Weighted clusters for the mixed-spin (3/2, 1/2) Heisenberg model on the bond-decorated fluorite net, J = (1, 1)

Spins 3/2 (A sites) and 1/2 (B and C sites) sit on the infinite fluorite net with an extra site on every bond. Its 3D cell has eleven sites (A, B1, B2, C1 to C8), and C7(0,0,−1) is C7 shifted by (0,0,−1) cells. Each cell's 16 bonds form two symmetry classes:
class 1, J₁ = 1: A–C1, A–C2, A–C3, A–C4, A–C5, A–C6, A–C7(0,0,−1), A–C8 (making eight-arm stars)
class 2, J₂ = 1: B1–C2, B1–C4(0,−1,0), B1–C7, B1–C8(−1,0,0), B2–C1(0,0,−1), B2–C3, B2–C5(1,0,0), B2–C6(0,1,0) (making four-arm stars)
H = Σ J Sᵢ·Sⱼ counts each bond once, with ħ = 1. Bound the ground-state energy per site, e.

Bounds are rounded outwards (lower ones down, upper ones up). Unless stated otherwise, gaps and percentages come from the printed numbers.

Let c₁, c₂ be the means of ⟨S·S⟩ over each class. Then e = (8/11)c₁ + (8/11)c₂. Adding angular momenta shows 4c₂ ≥ −3/2 on a four-arm star (B1, C2, C7, C4(0,−1,0), C8(−1,0,0)) and 8c₁ ≥ −15/2 on an eight-arm star. Multiplying by 2/11 and 1/11 and summing gives e ≥ −0.9546.

Any state bounds e from above. These repeat a unit along the given cell vectors, perhaps with commuting or disjoint gates on top, so that interval arithmetic can evaluate them on the infinite lattice.
optimized unit | repeated by | e ≤
eleven unentangled spins | (1,0,0) (0,1,0) (0,0,1) | −0.7272
eleven spins with 16 commuting gates exp(−iθSᶻSᶻ), one a bond, in local axes | (1,0,0) (0,1,0) (0,0,1) | −0.8768
one 11-site cluster | (1,0,0) (0,1,0) (0,0,1) | −0.8627
one 12-site and one 10-site cluster joined by four 4-site gates | (1,0,0) (0,1,2) (0,1,0) | −0.9035

For Anderson's cluster bound, spread one cell's total couplings, 8 for c₁ and 8 for c₂, over the matching terms in a cluster, to make an operator W. Averaged over its symmetry copies, ⟨W⟩ = 11e in the ground state, so e ≥ λ/11 for its lowest eigenvalue λ. The weights can be tuned, and other terms added with weights that cancel over equivalent places, since neither changes that average. These are six of 35 clusters tried with tuned weights, each the best trade-off of bound and simplicity in its size range, except IV, picked as a weaker contrast:
I, B1 with one of its four neighbours and three further sites: B1, C2, A, C3, B2
II, A with five of its eight neighbours and one further site: A, C1, C7(0,0,−1), C2, C4, C8, B1(0,0,−1)
III, C1 with its two neighbours and seven further sites: C1, A, B2(0,0,1), C7(0,0,−1), C2, C4, C8, C3(0,0,1), C5(1,0,1), C6(0,1,1)
IV, a class-2 bond with its four neighbours and five further sites: B1, C2, A, C3, B2, C7, C4(0,−1,0), C8(−1,0,0), C1(0,0,−1), C5(1,0,0), C6(0,1,0)
V, C1 with its two neighbours and nine further sites: C1, A, B2(0,0,1), C2, C4, C8, C3, C5, C6, C3(0,0,1), C5(1,0,1), C6(0,1,1)
VI, C1 with its two neighbours and eleven further sites: C1, A, B2(0,0,1), C7(0,0,−1), B1(0,0,−1), C2, C4, C8, C3, C5, C6, C3(0,0,1), C5(1,0,1), C6(0,1,1)

The table has certified lower bounds on e, with the number of free weights in brackets. The gap is from a row's best bound to the best trial state's energy, relative to that energy's magnitude, 0.9035.
cluster | sites | bonds by class | equal weights | tuned weights | added pair terms | added four-site terms | gap | seconds
I | 5 | 2+2 | −1.0789 | none free | none free | none free | 19% | <0.1
II | 7 | 5+1 | −1.2235 | −1.0815 (2) | −1.0762 (3) | −1.0745 (5) | 19% | 0.1
III | 10 | 5+4 | −1.0230 | −1.0108 (3) | −1.0011 (5) | −1.0008 (9) | 11% | 0.4
IV | 11 | 2+8 | −1.1528 | −1.0752 (1) | −1.0725 (2) | −1.0715 (4) | 19% | 0.6
V | 12 | 7+4 | −0.9656 | −0.9593 (3) | −0.9419 (7) | −0.9417 (35) | 4.2% | 2
VI | 14 | 8+5 | −0.9655 | −0.9416 (5) | −0.9205 (16) | not run | 1.9% | 12
On VI, tuned weights close 39% of the gap from −0.9655 and added pair terms 34%. The 10 sites of III beat the 11 of IV by 0.0707.

Number the sites of VI from 1 to 14. Each row's terms share its weight evenly.
for | terms | equal weight | mean in a ground state of that W | tuned weight
c₁ | 1–2 | 1 | −0.870 | 1.6
c₁ | 2–4 | 1 | −0.652 | 1
c₁ | 2–6, 2–7, 2–8 | 3 | −0.958 | 2.7
c₁ | 2–9, 2–10, 2–11 | 3 | −0.958 | 2.7
c₂ | 1–3 | 1.6 | −0.299 | 2.8
c₂ | 3–12, 3–13, 3–14 | 4.8 | −0.392 | 5
c₂ | 4–5 | 1.6 | −0.621 | 0.2
Equal weights let c₂ be −0.621 on 4–5 but −0.299 on the equivalent 1–3. Tuning gives these two terms the weights 0.20 and 2.8, and both means become −0.367 in a mixture of the tuned W's lowest states. For total Sᶻ = 1, 2, 3, 4, 5, W's lowest levels are −10.3572, −10.3572, −10.3572, −10.2491, −6.9820, and no other sector goes below the least of them. With these rounded weights, interval Cholesky factorization proves W ≥ −10.3573, so e ≥ −0.9416.

That optimum still tells apart operators that the lattice makes equivalent. Added terms equalize the sets (a), (b) and (c) in turn, each the best of up to four tried, using five of the eleven further free weights.
set | added terms | mean just before its turn | weight
(a) | S·S on 2–3 | 0.499 | −0.185
(a) | S·S on 2–5 | 0.719 | 0.185
(b) | S·S on 1–9, 1–10, 1–11 | 0.231 | −7.398
(b) | S·S on 4–6, 4–7, 4–8 | 0.234 | −0.033
(b) | S·S on 6–7, 6–8, 7–8 | 0.250 | 2.681
(b) | S·S on 9–10, 9–11, 10–11 | 0.250 | 4.75
(c) | S·S on 1–12, 1–13, 1–14 | 0.229 | −2.329
(c) | S·S on 12–13, 12–14, 13–14 | 0.250 | 2.329
The seven earlier weights are now 1.649, 1.046, 2.728, 2.577, 3.082, 4.496, 0.422. With this rounding, W ≥ −10.1764, so e ≥ −0.9252, a gain of 0.0164. With unrounded weights, the three steps bring 21%, 57% and 22% of the gain. The table's −0.9205 comes from a separate certificate, with all 16 free weights tuned to seven decimals.

The best lower bound is the table's entry for VI with added pair terms, whose certificate isn't printed. So −0.9205 ≤ e ≤ −0.9035, which is 0.1763 to 0.1933 below the unentangled state's −0.7272. Quantum Monte Carlo on 704 sites at temperature 1/20 gives an uncertified −0.9063 ± 0.0001, 84% of the way from the lower bound to the upper.
uncertified mean | optimum of cluster VI | best trial state | difference × coefficient in e
c₁ | −0.9158 | −0.9045 | 0.0082
c₂ | −0.3498 | −0.3379 | 0.0087
The last column adds up to 0.0169, which differs from cluster VI's gap of 0.0170 owing to rounding.

Retuning cluster V, without added terms, at other values of J₂ gives these bounds, beside its uncertified means:
J₂ | e ≥ | c₁ | c₂
0.25 | −0.7623 | −0.96 | −0.35
0.5 | −0.8272 | −0.96 | −0.36
0.75 | −0.8930 | −0.96 | −0.36
1.25 | −1.0259 | −0.95 | −0.37
1.5 | −1.0926 | −0.95 | −0.37
2 | −1.2264 | −0.95 | −0.37
Used as a trial state at another J₂, the original ground state has energy e + ((8/11)c₂)(J₂ − 1), which can't be below that row's bound. Since e ≤ −0.9035, J₂ = 2 gives c₂ ≥ (−1.2264 + 0.9035)/(8/11) ≥ −0.444 and J₂ = 0.25 gives c₂ ≤ (−0.7623 + 0.9035)/(−6/11) ≤ −0.258.